Delsarte–Yudin bounds for 12 axes on ℝP² with the soft-core repulsion 1/(1 + (r/0.5)⁶)

N = 12 undirected axes in ℝ³ act as classical particles. Two at an angle θ have the distance r = sin θ. The energy E sums 1/(1 + (r/0.5)⁶) over all 66 pairs, and E₀ is its minimum. Particles may coincide.

Bounds are rounded outwards (lower ones down, upper ones up). Gaps and the slack on the trial come from the printed bounds.

Write 1/(1 + (r/0.5)⁶) as f(t), with t = cos²θ. The zonal polynomials of ℝP² are P₁ = (3t − 1)/2, P₂ = (35t² − 30t + 3)/8, P₃ = (231t³ − 315t² + 105t − 5)/16, P₄ = (6435t⁴ − 12012t³ + 6930t² − 1260t + 35)/128, P₅ = (46189t⁵ − 109395t⁴ + 90090t³ − 30030t² + 3465t − 63)/256, … By the addition theorem, each structure factor S_k = 1 + (1/6) Σ_pairs P_k(t) is a sum of squares. For h = Σ c_k P_k,
E = 72 c₀ − 6 h(1) + Σ_pairs (f − h) + 6 Σ_(k≥1) c_k S_k,
so E₀ ≥ 72 c₀ − 6 h(1) if h ≤ f and c₁, c₂, … ≥ 0. Numerically f = 0.174 + 0.542 P₁ + 0.398 P₂ + 0.0927 P₃ − 0.0904 P₄ − 0.109 P₅ − 0.0496 P₆ + … The negative P₄ term rules out h = f.

Linear programs find h, and interval arithmetic proves h ≤ f. The dual optimum (uncertified) gives a particle w partners at each contact point t, and its first negative S_k shows the least degree worth trying next.
degree | t (w) with w ≥ 0.01 | f(t) | lower bound | next S_k ≤ −0.002 (k ≤ 30) | seconds
1 | 0.273 (11) | 0.039 | 2.57 | S₂ = −2.5 | 0.06
2 | 0 (4.6), 0.467 (6.4) | 0.015, 0.094 | 4.023 | S₃ = −0.88 | 0.05
3 | 0.055 (5.8), 0.516 (5.2) | 0.018, 0.121 | 4.407 | S₆ = −1.5 | 0.05
6 | 0 (2.2), 0.106 (3.8), 0.523 (5) | 0.015, 0.021, 0.126 | 4.441 | S₇ = −0.40 | 0.05
8 | 0.019 (3.6), 0.147 (2.6), 0.526 (4.9) | 0.016, 0.025, 0.128 | 4.451 | S₁₀ = −0.33 | 0.06
11 | 0 (1.1), 0.034 (2.8), 0.155 (2.3), 0.526 (4.9) | 0.015, 0.017, 0.025, 0.128 | 4.452 | S₁₅ = −0.61 | 0.07
15 | 0.009 (2.2), 0.05 (1.8), 0.158 (2.1), 0.526 (4.9) | 0.016, 0.018, 0.026, 0.128 | 4.452 | – | 0.08

The best of 300 descents has, numerically, the point group D4h and 3 kinds of site (4 + 4 + 4). Its pairs lie at t = 9×10⁻⁷ (×8), 0.012 (×4), 0.020 (×4), 0.033 (×4), 0.083 (×8), 0.243 (×8), 0.256 (×2), 0.425 (×8), 0.514 (×2), 0.552 (×8), 0.567 (×4), 0.573 (×4), 0.607 (×2), where f = 0.01538, 0.01595, 0.01633, 0.01696, 0.01987, 0.03474, 0.03654, 0.07607, 0.1196, 0.1480, 0.1613, 0.1675, 0.2045 (at the unrounded t). Its S_k start 7.7×10⁻⁵, 0.010, 0.023, 2.2, 1.4, 0.69. Its verified energy gives 4.452 ≤ E₀ ≤ 4.587. Relative to the upper bound, the gap is 44% at degree 1, 12% at 2, 3.9% at 3, 3.2% at 6, 3.0% at 8, 2.9% at 11 and 2.9% at 15.

A short certificate is exactly
h = 0.1416 + 0.423 P₁ + 0.3 P₂ + 0.091 P₃ + 0.005 P₆,
with h ≤ f proved on 13 subintervals. It has h(1) = 0.9606 against f(1) = 1, so E₀ ≥ 4.431. Its slack on the trial is 0.156. From unrounded values, the S_k supply 33.6% of that, including S₂ (12.1%), S₃ (8.2%) and S₆ (13.2%). The table shares out the rest, assigning the trial's pairs to the nearest local minimum of f − h.
t | P₁, P₂, P₃, P₆ | f | h | pairs | share of slack
0 | −0.5, 0.375, −0.313, 0.226 | 0.0154 | 0.0153 | 20 | 3.9%
0.101 | −0.349, 0.041, 0.164, −0.143 | 0.0211 | 0.0207 | 18 | 21.3%
0.524 | 0.286, −0.389, −0.202, −0.207 | 0.1265 | 0.1265 | 28 | 41.2%
1 | 1, 1, 1, 1 | 1.0000 | 0.9606 | 0 | 0%

The same h gives E₀ ≥ 0.0708N² − 0.4803N for every N.
N | lower | upper
10 | 2.277 | 2.459
11 | 3.2835 | 3.3621
12 | 4.431 | 4.587
13 | 5.721 | 5.960
14 | 7.152 | 7.506